The best order of 8 unequal ions in a linear harmonic trap

8 classical particles move on the x axis: 7 of kind A (charge q = 1, trap energy 1.5x²) and 1 of kind B (charge q = 4, trap energy x²). A pair at distance r adds qq′/r. Find the order in the ground state, and enclose its energy E₀.

Bounds, including the cost of other orders, are rounded outwards (lower ones down, upper ones up), and the closest rival's energy down and its slack up. Percentages come from the printed bounds.

Clusters first. Write each trap energy as kx²/2. The k total 23, so Lagrange's identity bounds the trap energy below by Σ_pairs kk′r²/46, and each pair can be minimized alone.
pair | number | energy | best r | minimum
AA | 21 | (9/46)r² + 1/r | 1.367 | 1.0971
AB | 7 | (3/23)r² + 4/r | 2.484 | 2.4151
So E₀ ≥ 39.94. The sum of a triple's three such pair energies has the minimum (certified as below) AAA 3.672 (×35), AAB 6.209 (×21). Each pair lies in 6 triples, and dividing the total by 6 gives E₀ ≥ 43.15. The 70 clusters of 4, divided by 15, give 45.51. The 56 clusters of 5, divided by 20, give 47.39.

In a fixed order each pair energy is convex in x′ − x, so it lies above its tangent at trial positions, a constant force qq′/r². The particles then decouple. With G the net force on one from the others, minimizing kx²/2 − Gx gives E ≥ E_trial − Σ (kx − G)²/(2k) for that whole order. Take AAAAAAAB at −1.74, −1.18, −0.69, −0.23, 0.22, 0.68, 1.21, 2.6. For each later particle, a row gives the distance, the pair energy and the force on that particle.
A₁ | 0.56, 1.7857, 3.189 | 1.05, 0.9524, 0.907 | 1.51, 0.6623, 0.439 | 1.96, 0.5102, 0.26 | 2.42, 0.4132, 0.171 | 2.95, 0.339, 0.115 | 4.34, 0.9217, 0.212
A₂ | 0.49, 2.0408, 4.165 | 0.95, 1.0526, 1.108 | 1.4, 0.7143, 0.51 | 1.86, 0.5376, 0.289 | 2.39, 0.4184, 0.175 | 3.78, 1.0582, 0.28
A₃ | 0.46, 2.1739, 4.726 | 0.91, 1.0989, 1.208 | 1.37, 0.7299, 0.533 | 1.9, 0.5263, 0.277 | 3.29, 1.2158, 0.37
A₄ | 0.45, 2.2222, 4.938 | 0.91, 1.0989, 1.208 | 1.44, 0.6944, 0.482 | 2.83, 1.4134, 0.499
A₅ | 0.46, 2.1739, 4.726 | 0.99, 1.0101, 1.02 | 2.38, 1.6807, 0.706
A₆ | 0.53, 1.8868, 3.56 | 1.92, 2.0833, 1.085
A₇ | 1.39, 2.8777, 2.07
particle | G | kx | slack
A₁ | −5.293 | −5.22 | 0.00089
A₂ | −3.338 | −3.54 | 0.0068
A₃ | −2.042 | −2.07 | 0.00013
A₄ | −0.854 | −0.69 | 0.0045
A₅ | 0.464 | 0.66 | 0.0064
A₆ | 2.282 | 2.04 | 0.0098
A₇ | 3.559 | 3.63 | 0.00084
B₈ | 5.222 | 5.2 | 0.00012
The rows' pair energies sum to 5.5845 + 5.8219 + 5.7448 + 5.4289 + 4.8647 + 3.9701 + 2.8777, and the trap adds 17.1459. The minimum for AAAAAAAB is therefore in [51.409, 51.439].

trial for AAAAAAAB | lower | upper | gap/E₀
equal spacing 0.6 from −2, matched to the equilibrium | −12 | 57 | 134%
equilibrium rounded to 0.1 | 49.0 | 51.6 | 5.1%
equilibrium rounded to 0.01 | 51.409 | 51.439 | 0.058%
equilibrium rounded to 0.001 | 51.43668 | 51.43680 | 0.00023%
Measured from the final upper bound, the cluster bounds leave 22%, 16%, 12% and 7.9%.

The closest rival, AAAAAABA, taken at −1.8, −1.24, −0.76, −0.31, 0.13, 0.61, 1.55, 2.36, has the unbalanced forces −0.019, −0.004, −0.041, −0.168, 0.314, −0.165, 0.09, −0.078, so it can't go below its energy less its slack, 58.570 − 0.030 = 58.54. Certifying all 4 orders (up to reflection) at their equilibria, in interval arithmetic, took under 0.01 s.
rank | order | spacings | E, at least
1 | AAAAAAAB | 0.57, 0.49, 0.46, 0.45, 0.47, 0.53, 1.39 | 51.43679
2 | AAAAAABA | 0.56, 0.48, 0.45, 0.45, 0.47, 0.94, 0.81 | 58.56
3 | AAAAABAA | 0.55, 0.47, 0.45, 0.45, 0.81, 0.74, 0.54 | 62.19
4 | AAAABAAA | 0.55, 0.47, 0.45, 0.75, 0.73, 0.47, 0.54 | 63.82
The first equilibrium's energy is at most 51.43680. So 51.43679 ≤ E₀ ≤ 51.43680, and the ground state is AAAAAAAB. Any inequivalent order costs at least 7.1 more, about 14% of E₀.